Local energies for hard-core bosons on a graph of five sites and eight bonds

The bonds ⟨ij⟩ are 1–2, 1–3, 2–3, 2–4, 2–5, 3–4, 3–5, 4–5. N bosons, at most one to a site, have H = Σ [V nᵢnⱼ − t(bᵢ†bⱼ + bⱼ†bᵢ)]. Enclose the lowest eigenvalue E₀ for
  (a) N = 3; t = 1; V = −1 on 2–3 and 6 elsewhere
  (b) N = 3; t = 1; V = 8
  (c) N = 3; t = 1; V = 6

Bounds are rounded outwards (lower ones down, upper ones up). Percentages come from the rounded numbers as printed.

(a) No off-diagonal element is positive, so by Perron–Frobenius some ground state is nonnegative and has every symmetry. Up to the site permutations (2 3) and (4 5), the amplitudes (with their weights) are ψ₁ on 11100 (1), ψ₂ on 11010 (4), ψ₃ on 10011 (1), ψ₄ on 01110 (2), ψ₅ on 01011 (2). The weight w counts the configurations that share an amplitude. H is symmetric for the squared norm Σ wψ², and ⟨H⟩ = Σ wψ(Hψ)/Σ wψ². On the amplitudes, H acts as
  (Hψ)₁ = 11ψ₁ − 4ψ₂
  (Hψ)₂ = −ψ₁ + 10ψ₂ − ψ₃ − ψ₄
  (Hψ)₃ = −4ψ₂ + 6ψ₃ − 2ψ₅
  (Hψ)₄ = −2ψ₂ + 10ψ₄ − 2ψ₅
  (Hψ)₅ = −ψ₃ − 2ψ₄ + 17ψ₅
The row sums are 7, 7, 0, 6, 14, so E₀ ≥ 0 (Gershgorin).

For any positive ψ, the lowest level is a weighted average of the entry-by-entry ratios Hψ/ψ, as the overlap of ψ with that nonnegative ground state shows. So the least ratio is a lower bound (Barta), while ⟨H⟩ is an upper bound. ψ = (2, 2, 6, 2, 1) gives Hψ = (14, 10, 26, 14, 7), with ratios of about 7, 5, 4.33, 7, 7. The least gives E₀ ≥ 13/3 ≥ 4.3333, and ⟨H⟩ = (28 + 80 + 156 + 56 + 14)/(4 + 16 + 36 + 8 + 2) = 167/33 ≤ 5.0607.

ψ = (2, 3, 12, 2, 2) gives Hψ = (10, 14, 56, 10, 18), with ratios of about 5, 4.67, 4.67, 5, 9. The least gives E₀ ≥ 14/3 ≥ 4.6666, and ⟨H⟩ = (20 + 168 + 672 + 40 + 72)/(4 + 36 + 144 + 8 + 8) = 4.86.

ψ = (6, 9, 36, 5, 4) gives Hψ = (30, 43, 172, 24, 22), with ratios of about 5, 4.78, 4.78, 4.8, 5.5. The least gives E₀ ≥ 43/9 ≥ 4.7777, and ⟨H⟩ = (180 + 1548 + 6192 + 240 + 176)/(36 + 324 + 1296 + 50 + 32) = 4168/869 ≤ 4.7964.

Hence 4.7777 ≤ E₀ ≤ 4.7964, a gap of 1.6% of the trial energy's depth below the best unsymmetrized configuration (at 6). Numerically (uncertified) E₀ ≈ 4.7954, so the lower bound has 95% of the slack.

(b) Now
  (Hψ)₁ = 24ψ₁ − 4ψ₂
  (Hψ)₂ = −ψ₁ + 14ψ₂ − ψ₃ − ψ₄
  (Hψ)₃ = −4ψ₂ + 8ψ₃ − 2ψ₅
  (Hψ)₄ = −2ψ₂ + 23ψ₄ − 2ψ₅
  (Hψ)₅ = −ψ₃ − 2ψ₄ + 23ψ₅
The row sums are 20, 11, 2, 19, 20, so E₀ ≥ 2.

ψ = (1, 1, 5, 1, 1) gives Hψ = (20, 7, 34, 19, 16), with ratios 20, 7, 6.8, 19, 16. The least gives E₀ ≥ 34/5 = 6.8, and ⟨H⟩ = (20 + 28 + 170 + 38 + 32)/(1 + 4 + 25 + 2 + 2) = 144/17 ≤ 8.4706.

ψ = (1, 3, 18, 1, 2) gives Hψ = (12, 22, 128, 13, 26), with ratios of about 12, 7.33, 7.11, 13, 13. The least gives E₀ ≥ 64/9 ≥ 7.1111, and ⟨H⟩ = (12 + 264 + 2304 + 26 + 104)/(1 + 36 + 324 + 2 + 8) = 2710/371 ≤ 7.3046.

ψ = (4, 14, 87, 3, 6) gives Hψ = (40, 102, 628, 29, 45), with ratios of about 10, 7.29, 7.22, 9.67, 7.5. The least gives E₀ ≥ 628/87 ≥ 7.2183, and ⟨H⟩ = (160 + 5712 + 54636 + 174 + 540)/(16 + 784 + 7569 + 18 + 72) ≤ 7.2375.

Hence 7.2183 ≤ E₀ ≤ 7.2375, a gap of 2.5% of the trial energy's depth below the best unsymmetrized configuration (at 8). Numerically E₀ ≈ 7.2355, so the lower bound has 90% of the slack.

(c) Now
  (Hψ)₁ = 18ψ₁ − 4ψ₂
  (Hψ)₂ = −ψ₁ + 10ψ₂ − ψ₃ − ψ₄
  (Hψ)₃ = −4ψ₂ + 6ψ₃ − 2ψ₅
  (Hψ)₄ = −2ψ₂ + 17ψ₄ − 2ψ₅
  (Hψ)₅ = −ψ₃ − 2ψ₄ + 17ψ₅
The row sums are 14, 7, 0, 13, 14, so E₀ ≥ 0.

ψ = (1, 2, 6, 1, 1) gives Hψ = (10, 12, 26, 11, 9), with ratios of about 10, 6, 4.33, 11, 9. The least gives E₀ ≥ 13/3 ≥ 4.3333, and ⟨H⟩ = (10 + 96 + 156 + 22 + 18)/(1 + 16 + 36 + 2 + 2) = 302/57 ≤ 5.2983.

ψ = (2, 4, 17, 1, 2) gives Hψ = (20, 20, 82, 5, 15), with ratios of about 10, 5, 4.82, 5, 7.5. The least gives E₀ ≥ 82/17 ≥ 4.8235, and ⟨H⟩ = (40 + 320 + 1394 + 10 + 60)/(4 + 64 + 289 + 2 + 8) = 1824/367 ≤ 4.9701.

ψ = (6, 17, 76, 4, 7) gives Hψ = (40, 84, 374, 20, 35), with ratios of about 6.67, 4.94, 4.92, 5, 5. The least gives E₀ ≥ 187/38 ≥ 4.9210, and ⟨H⟩ = (240 + 5712 + 28424 + 160 + 490)/(36 + 1156 + 5776 + 32 + 98) ≤ 4.9347.

Hence 4.9210 ≤ E₀ ≤ 4.9347, a gap of 1.3% of the trial energy's depth below the best unsymmetrized configuration (at 6). Numerically E₀ ≈ 4.9333, so the lower bound has 90% of the slack.